Onsager's bound for Db

In atomic units and in the continuum, 105 electrons around a fixed charge 105 have H = Σ (pᵢ²/2 − 105/rᵢ) + Σ 1/rᵢⱼ, with 5460 pairs. Bound the lowest energy E.

Final and intermediate bounds are rounded outwards (lower ones down, upper ones up), with their coefficients rounded in the safe direction. Gaps and percentages come from the printed numbers.

1. Bare shells. The repulsion is positive and can be dropped. The levels −11025/(2n²), with 2n² places each, fill as 2, 8, 18, 32, 45, so E ≥ −(11025/2)·(2 + 8/4 + 18/9 + 32/16 + 45/25) = −108045/2 ≥ −54030.

2. Screened shells. Let v = δ/(e^(δr) − 1). Lowering the centrifugal 1/r² to v² + δv makes −105v solvable (Eckart), with levels −(105/n − nδ/2)²/2 for all ℓ < n. Once n²δ ≥ 210 a level counts as 0, which is higher. Their filled sum is at least
S = −(105 − δ/2)² − 4(105/2 − δ)² − 9(35 − 3δ/2)² − 16(105/4 − 2δ)² − (45/2)(21 − 5δ/2)² = −108045/2 + 11025δ/2 − 1833δ²/8.
A cloud with potential Q(1/r − v) turns p²/2 − 105/r into Q/105 of the screened operator plus 1 − Q/105 of the bare one, and each is filled separately.

3. Onsager's inequality. The kernel (1 − e^(−μr))/r < 1/r is positive definite, and completing its square about a potential u(r)/r with u(0) = 0 gives Σ 1/rᵢⱼ ≥ Σ u(rᵢ)/rᵢ − ½∫(u′² + u″²/μ²)dr − 105μ/2. For u = Q(1 − rv) the integral term is Q²(δ + δ³/(5μ²))(15 − π²)/36, and (15 − π²)/36 < 1/7. The best μ/δ is near (4Q²/3675)^(1/3). Here and below, the rows show the best Q from a scan of integers, and a few others.
Q = 52, μ = 1.4δ: E ≥ (52/105)S − (53/105)·54030 − (2704/7 + 2704/(35·1.4²) + 105·1.4/2)δ ≥ −54030 + 2230δ − 113.5δ², at least −43080 for δ = 9.8.
Q = 78, μ = 1.9δ: E ≥ (26/35)S − (9/35)·54030 − (6084/7 + 6084/(35·1.9²) + 105·1.9/2)δ ≥ −54030 + 3077δ − 170.3δ², at least −40140 for δ = 9.
Q = 105, μ = 2.3δ: E ≥ S − (11025/7 + 11025/(35·2.3²) + 105·2.3/2)δ ≥ −54030 + 3757δ − 229.2δ², at least −38640 for δ = 8.2.

4. A trial state. For this bound, take the filling 1s² 2p⁶ 2s² 3d¹⁰ 3s² 3p⁶ 4f¹⁴ 4s² 4p⁶ 4d¹⁰ 5g¹⁸ 5s² 5p⁶ 5d¹⁰ 5f⁹, which needn't be the atom's own. Average over determinants and drop exchange. By Newton's theorem each pair repels by at most ⟨1/r⟩ of its later member, so each subshell sees a point charge Z* and can be hydrogenic. Within a nodeless one there is a further factor 1 − C(4n, 2n)/16ⁿ, at most 5/8 for 1s, 0.73 for 2p, 0.78 for 3d, 0.81 for 4f and 0.83 for 5g. Some combination of hydrogenic 4f and 5f is orthogonal to the 4f already chosen, and serves as 5f with energy at most −Z*²/50; likewise for 2s, 3s, 3p, 4s, 4p, 4d, 5s, 5p and 5d.
1s²: Z* = 105 − 5/16 = 104.6875, energy −2·104.6875²/2 ≤ −10959
2p⁶: Z* = 105 − 2 − 2.5·0.73 = 101.175, energy −6·101.175²/8 ≤ −7677
2s²: Z* = 105 − 8 − 0.5 = 96.5, energy −2·96.5²/8 ≤ −2328
3d¹⁰: Z* = 105 − 10 − 4.5·0.78 = 91.49, energy −10·91.49²/18 ≤ −4650
3s²: Z* = 105 − 20 − 0.5 = 84.5, energy −2·84.5²/18 ≤ −793
3p⁶: Z* = 105 − 22 − 2.5 = 80.5, energy −6·80.5²/18 ≤ −2160
4f¹⁴: Z* = 105 − 28 − 6.5·0.81 = 71.735, energy −14·71.735²/32 ≤ −2251
4s²: Z* = 105 − 42 − 0.5 = 62.5, energy −2·62.5²/32 ≤ −244
4p⁶: Z* = 105 − 44 − 2.5 = 58.5, energy −6·58.5²/32 ≤ −641
4d¹⁰: Z* = 105 − 50 − 4.5 = 50.5, energy −10·50.5²/32 ≤ −796
5g¹⁸: Z* = 105 − 60 − 8.5·0.83 = 37.945, energy −18·37.945²/50 ≤ −518
5s²: Z* = 105 − 78 − 0.5 = 26.5, energy −2·26.5²/50 ≤ −28
5p⁶: Z* = 105 − 80 − 2.5 = 22.5, energy −6·22.5²/50 ≤ −60
5d¹⁰: Z* = 105 − 86 − 4.5 = 14.5, energy −10·14.5²/50 ≤ −42
5f⁹: Z* = 105 − 96 − 4 = 5, energy −9·5²/50 = −4.5
The sum is −33151.5, and rounding up, E ≤ −33150.

Result: −38640 ≤ E ≤ −33150. Relative to the trial state's total binding, 33150, the gaps are 63.0% (no repulsion) and 16.6% (Onsager). Screening with Q = 105 closes 73.7% of the first gap.

Uncertified slack: at Q = 105 and δ = 8.2 the true one-particle levels are 1s² −5090, 2s² −981, 2p⁶ −976, 3s² −258, 3p⁶ −252, 3d¹⁰ −242, 4s² −49, 4p⁶ −44, 4d¹⁰ −35, 4f¹⁴ −20, 5s² −0.13, with 43 left near zero. They sum to about −23438, against S ≈ −24226, so step 2 loses 788. A numerical mean field with exchange gives −35126, which is 1976 below the trial bound. That leaves 2726 of the gap 5490 to Onsager's step and that estimate's own error.

Second case. Onsager's bound for Lv¹¹⁺. 105 electrons around a fixed charge 116 have H = Σ (pᵢ²/2 − 116/rᵢ) + Σ 1/rᵢⱼ, with 5460 pairs.

1. Bare shells. The levels −6728/n², with 2n² places each, fill as 2, 8, 18, 32, 45, so E ≥ −6728·(2 + 8/4 + 18/9 + 32/16 + 45/25) ≥ −65940.

2. Screened shells. Their filled sum is at least
S = −(116 − δ/2)² − 4(58 − δ)² − 9(116/3 − 3δ/2)² − 16(29 − 2δ)² − (45/2)(23.2 − 5δ/2)² = −65934.4 + 6090δ − 1833δ²/8.

3. Onsager's inequality. The kernel (1 − e^(−μr))/r < 1/r is positive definite, and completing its square about a potential u(r)/r with u(0) = 0 gives Σ 1/rᵢⱼ ≥ Σ u(rᵢ)/rᵢ − ½∫(u′² + u″²/μ²)dr − 105μ/2. The best μ/δ is near (4Q²/3675)^(1/3).
Q = 52, μ = 1.4δ: E ≥ (13/29)S − (16/29)·65940 − (2704/7 + 2704/(35·1.4²) + 105·1.4/2)δ ≥ −65940 + 2230δ − 102.8δ², at least −53850 for δ = 11.
Q = 78, μ = 1.9δ: E ≥ (39/58)S − (19/58)·65940 − (6084/7 + 6084/(35·1.9²) + 105·1.9/2)δ ≥ −65940 + 3077δ − 154.1δ², at least −50580 for δ = 10.
Q = 105, μ = 2.3δ: E ≥ (105/116)S − (11/116)·65940 − (11025/7 + 11025/(35·2.3²) + 105·2.3/2)δ ≥ −65940 + 3757δ − 207.4δ², at least −48930 for δ = 9.1.
Q = 116, μ = 2.4δ: E ≥ S − (13456/7 + 13456/(35·2.4²) + 105·2.4/2)δ ≥ −65940 + 3974δ − 229.2δ², at least −48720 for δ = 8.7.

4. A trial state.
1s²: Z* = 116 − 5/16 = 115.6875, energy −2·115.6875²/2 ≤ −13383
2p⁶: Z* = 116 − 2 − 2.5·0.73 = 112.175, energy −6·112.175²/8 ≤ −9437
2s²: Z* = 116 − 8 − 0.5 = 107.5, energy −2·107.5²/8 ≤ −2889
3d¹⁰: Z* = 116 − 10 − 4.5·0.78 = 102.49, energy −10·102.49²/18 ≤ −5835
3s²: Z* = 116 − 20 − 0.5 = 95.5, energy −2·95.5²/18 ≤ −1013
3p⁶: Z* = 116 − 22 − 2.5 = 91.5, energy −6·91.5²/18 ≤ −2790
4f¹⁴: Z* = 116 − 28 − 6.5·0.81 = 82.735, energy −14·82.735²/32 ≤ −2994
4s²: Z* = 116 − 42 − 0.5 = 73.5, energy −2·73.5²/32 ≤ −337
4p⁶: Z* = 116 − 44 − 2.5 = 69.5, energy −6·69.5²/32 ≤ −905
4d¹⁰: Z* = 116 − 50 − 4.5 = 61.5, energy −10·61.5²/32 ≤ −1181
5g¹⁸: Z* = 116 − 60 − 8.5·0.83 = 48.945, energy −18·48.945²/50 ≤ −862
5s²: Z* = 116 − 78 − 0.5 = 37.5, energy −2·37.5²/50 ≤ −56
5p⁶: Z* = 116 − 80 − 2.5 = 33.5, energy −6·33.5²/50 ≤ −134
5d¹⁰: Z* = 116 − 86 − 4.5 = 25.5, energy −10·25.5²/50 ≤ −130
5f⁹: Z* = 116 − 96 − 4 = 16, energy −9·16²/50 ≤ −46
The sum is −41992, and rounding up, E ≤ −41990.

Result: −48720 ≤ E ≤ −41990. Relative to the trial state's total binding, 41990, the gaps are 57.0% (no repulsion) and 16.0% (Onsager). Screening with Q = 116 closes 71.9% of the first gap.

Uncertified slack: at Q = 116 and δ = 8.7 the true one-particle levels are 1s² −6233, 2s² −1215, 2p⁶ −1209, 3s² −328, 3p⁶ −322, 3d¹⁰ −310, 4s² −67, 4p⁶ −62, 4d¹⁰ −52, 4f¹⁴ −34, 5s² −1.1, with 43 left near zero. They sum to about −29342, against S ≈ −30294, so step 2 loses 952. A numerical mean field with exchange gives −44453, which is 2463 below the trial bound. That leaves 3315 of the gap 6730 to Onsager's step and that estimate's own error.